Testing a bound from the variance for a quartic single well

A particle on the line has H = −d²/dx² + V with V = 9x⁴ + 9x² − x/2 (ħ²/2m = 1). E₀ is its lowest energy. The state ψ = φ = e^(−2x²) has mean energy η and variance σ². Let C = η − σ. Prove or refute the claim E₀ ≥ C.

Bounds are rounded outwards (lower ones down, upper ones up), and in the proof C is rounded towards E₀. Gaps and percentages come from the rounded numbers as printed.

For ψ = φ = e^(−2x²), (H − 4)ψ = (9x⁴ − 7x² − x/2)φ. Averaging over the normalized φ², x is Gaussian with mean 0 and variance 1/8, so ⟨x⟩ = 0, ⟨x²⟩ = 1/8, ⟨x³⟩ = 0, ⟨x⁴⟩ = 3/64, ⟨x⁵⟩ = 0, ⟨x⁶⟩ = 15/512 and ⟨x⁸⟩ = 105/4096. Then
  (ψ, (H − 4)ψ) = ⟨9x⁴ − 7x² − x/2⟩ = 27/64 − 7/8 = −29/64
  ‖(H − 4)ψ‖² = ⟨81x⁸ − 126x⁶ − 9x⁵ + 49x⁴ + 7x³ + x²/4⟩ = 8505/4096 − 945/256 + 147/64 + 1/32 = 2921/4096
so η = 4 − 29/64 = 227/64 and σ² = 2921/4096 − (29/64)² = 65/128. So C = 227/64 − √(65/128) = 227/64 − √130/16 < 2.835. Some point of the spectrum lies within σ of η, but it need not be the lowest.

For real W(x), integrating ‖ψ′ + Wψ‖² by parts gives H = A†A + U, with A = d/dx + W and U = V + W′ − W². As A†A ≥ 0, E₀ ≥ inf U, and a number lies under U if the difference can be written with no negative term. With W = ax, U = 9x⁴ + (9 − a²)x² − x/2 + a, and inf U is largest near a = 3.33. For W = 7x/2,
  W′ = 7/2 and W² = 49x²/4
  U = 9x⁴ − 13x²/4 − x/2 + 7/2
  U − 74/25 = 9x⁴ − 13x²/4 − x/2 + 27/50 = 9(x² − 1/5)² + (7/20)(x − 5/7)² + 1/700 ≥ 0
so E₀ ≥ 74/25 = 2.96. That exceeds C, so the claim is true here. From above, E₀ ≤ η.

So 2.960 ≤ E₀ ≤ 3.547, a gap of 17% of the zero-point energy (3.54). Numerically (uncertified) E₀ ≈ 3.5303. On the same scale the lower bound misses it by 16%, and the upper by 0.47%. C ≈ 2.8343 lies below the numerical E₀ by 20% of that scale. The next level is near 11.4, against η ≈ 3.55.